Delsarte–Yudin bounds for 103 particles on the sphere S⁴ with the Gaussian core exp(−4r²)

N = 103 classical particles lie on the unit sphere in ℝ⁵, and r is the chord between two. The energy E sums exp(−4r²) over all 5253 pairs, and E₀ is its minimum.

Bounds are rounded outwards (lower ones down, upper ones up). Gaps come from the printed bounds, and shares of the gap are rounded so that they add up.

With t = x·y = 1 − r²/2, a pair has f(t) = exp(8t − 8). The zonal polynomials of S⁴ are P₁ = t, P₂ = (5t² − 1)/4, P₃ = (7t³ − 3t)/4, P₄ = (21t⁴ − 14t² + 1)/8, P₅ = (33t⁵ − 30t³ + 5t)/8, P₆ = (429t⁶ − 495t⁴ + 135t² − 5)/64, … By the addition theorem, each structure factor S_k = 1 + (2/103) Σ_pairs P_k(t) is a sum of squares. For h = Σ c_k P_k,
E = 5304.5 c₀ − 51.5 h(1) + Σ_pairs (f − h) + 51.5 Σ_(k≥1) c_k S_k,
so E₀ ≥ 5304.5 c₀ − 51.5 h(1) if h ≤ f and c₁, c₂, … ≥ 0.

Where should h touch f? The uniform moments are ⟨t^j⟩ = 0, 1/5, 0, 3/35, 0, 1/21, 0, 1/33, … If S₁ to S_m vanished, a particle's 102 partners would have Σ t^j = 103⟨t^j⟩ − 1 = −1, 98/5, −1, 274/35, −1, 82/21, −1, 70/33, … up to j = m. Rule m, the Gauss or Radau quadrature for these sums, puts w partners at each root t of a polynomial. As f's derivatives are nonnegative, its Hermite interpolant there is an h ≤ f. Each has c_k ≥ 0, and proves E₀ ≥ 51.5 Σ w f. The last column is the rule's own 1 + Σ w P_(m+1)(t), which no real configuration can make negative. All entries are calculated from the unrounded t and w.
m | polynomial | t (w) | f(t) | lower bound | S_(m+1)
1 | 102t + 1 | −0.010 (102) | 0.0003102 | 1.6 | −24
2 | (t + 1)(505t − 93) | −1 (16.71), 0.184 (85.29) | 1.125×10⁻⁷, 0.001464 | 6.4 | −27
3 | 485t² + 20t − 93 | −0.459 (49.74), 0.418 (52.26) | 8.529×10⁻⁶, 0.009486 | 25.5 | −11
4 | (t + 1)(651t² − 146t − 93) | −1 (4.86), −0.282 (57.49), 0.506 (39.65) | 1.125×10⁻⁷, 3.511×10⁻⁵, 0.01928 | 39.4 | −11
5 | 581t³ + 70t² − 229t − 10 | −0.670 (22.13), −0.043 (52.69), 0.593 (27.18) | 1.574×10⁻⁶, 0.0002372, 0.03856 | 54.61 | −4.8
6 | (t + 1)(1533t³ − 231t² − 511t + 33) | −1 (1.79), −0.540 (30.16), 0.064 (47.64), 0.627 (22.4) | 1.125×10⁻⁷, 4.455×10⁻⁶, 0.0005576, 0.05073 | 59.90 | −3.8
7 | 1113t⁴ + 420t³ − 602t² − 140t + 33 | −0.799 (9.11), −0.378 (32.95), 0.152 (40.53), 0.648 (19.41) | 5.613×10⁻⁷, 1.634×10⁻⁵, 0.001128, 0.05983 | 62.20 | 0.19
At m = 8 the rule needs w = −0.20 at t = −1. Rule 7 has S₉ = 5.8, S₁₀ = 2.3, S₁₁ = −3.0, S₁₂ = 0.65, S₁₃ = 1.6.

For an explicit h of degree 5, round the nodes to −0.7, −0.7, 0, 0, 0.6, 0.6 (doubled where h is tangent). Calculated unrounded and shown to 6 decimals, f's divided differences are
order 0: 0.000001, 0.000001, 0.000335, 0.000335, 0.040762, 0.040762
order 1: 0.00001, 0.000477, 0.002684, 0.067378, 0.326098
order 2: 0.000668, 0.003152, 0.107824, 0.4312
order 3: 0.003548, 0.080517, 0.53896
order 4: 0.059207, 0.352648
order 5: 0.225725
h = 0.000001 + 0.00001(t + 0.7) + 0.000668(t + 0.7)² + 0.003548(t + 0.7)²t + 0.059207(t + 0.7)²t² + 0.225725(t + 0.7)²t²(t − 0.6)
= 0.000335 + 0.002684t − 0.031716t² + 0.007434t³ + 0.239786t⁴ + 0.225725t⁵
= 0.014545 + 0.059614 P₁ + 0.102513 P₂ + 0.121507 P₃ + 0.091347 P₄ + 0.054721 P₅.
Here f − h = (t + 0.7)²t²(t − 0.6)² f⁽⁶⁾(ξ)/720 ≥ 0, h(1) = 0.44425 and E₀ ≥ 54.2.

Rule 7 violates S₁₁ ≥ 0. Linear programs go further, with h ≤ f proved in interval arithmetic.
degree | k > 7 held at S_k ≈ 0 | nearest shells t (w) with w ≥ 0.01, uncertified | lower bound | next S_k ≤ −0.002 (k ≤ 24) | seconds
11 | 11 | −0.243 (24.59), 0.184 (36.16), 0.652 (18.74) | 62.490 | S₁₂ = −1.2 | 0.06
12 | 11, 12 | −0.161 (20.16), 0.196 (33.7), 0.653 (18.6) | 62.520 | S₁₃ = −0.87 | 0.06
13 | 11, 12, 13 | −0.032 (18.14), 0.223 (27.93), 0.655 (18.3) | 62.598 | S₂₁ = −0.16 | 0.05
21 | 11, 12, 13, 21 | −0.022 (17.88), 0.225 (27.45), 0.655 (18.29) | 62.599 | – | 0.08

The best of 1000 numerical descents has, numerically, 23 kinds of site, with t from −0.966 to 0.741. Its verified energy gives 62.599 ≤ E₀ ≤ 63.263. Random positions average 107.73, so the correlation energy (the amount that the upper bound saves) is 44.47. Relative to the correlation energy, the gap is 139% at degree 1, 128% at 2, 85% at 3, 54% at 4, 19% at 5, 7.6% at 6, 2.4% at 7, 1.7% at 11, 1.7% at 12, 1.5% at 13 and 1.5% at 21.

Of the remaining gap of 0.664, Σ (f − h) supplies 51.6% (all shares are uncertified, and from unrounded values). Here the trial's pairs are assigned to the relaxed optimum's nearest shell in t:
r | partners, relaxed | partners, trial | share of gap
0.831 | 18.3 | 19.61 | 40.3%
1.245 | 27.5 | 26.21 | 3.8%
1.430 | 17.9 | 18.56 | 0.2%
1.623 | 10.3 | 8.33 | under 0.1%
1.666 | 11.8 | 12.08 | under 0.1%
1.776 | 10.5 | 11.3 | 0.3%
1.919 | 5.73 | 5.9 | 7.0%
The S_k supply 48.4%, with 10.5% from those that the next table leaves out. Forbidding P_k at degree 21 adds the last column to the relative gap. A 0 means zero within the solvers' tolerance.
k | c_k | relaxed S_k | trial S_k | share of gap | loss
1 | 0.0706 | 0 | 2.8×10⁻⁶ | under 0.1% | 141%
2 | 0.130 | 0 | 0.00031 | 0.3% | 132%
5 | 0.101 | 0 | 0.0038 | 3.0% | 46%
6 | 0.0509 | 0 | 0.0088 | 3.5% | 16%
7 | 0.0185 | 0 | 0.080 | 11.4% | 4.4%
8 | 0 | 1.2 | 1.9 | 0% | 0
9 | 0 | 4.1 | 3.2 | 0% | 0
10 | 0 | 1.5 | 0.93 | 0% | 0
11 | 0.00433 | 0 | 0.30 | 10.1% | 0.85%
13 | 0.00202 | 0 | 0.61 | 9.6% | 0.17%

No slack term can exceed the gap, so a ground state has S₁ ≤ 0.664/(51.5c₁) ≤ 0.19, or |Σx| ≤ 4.5.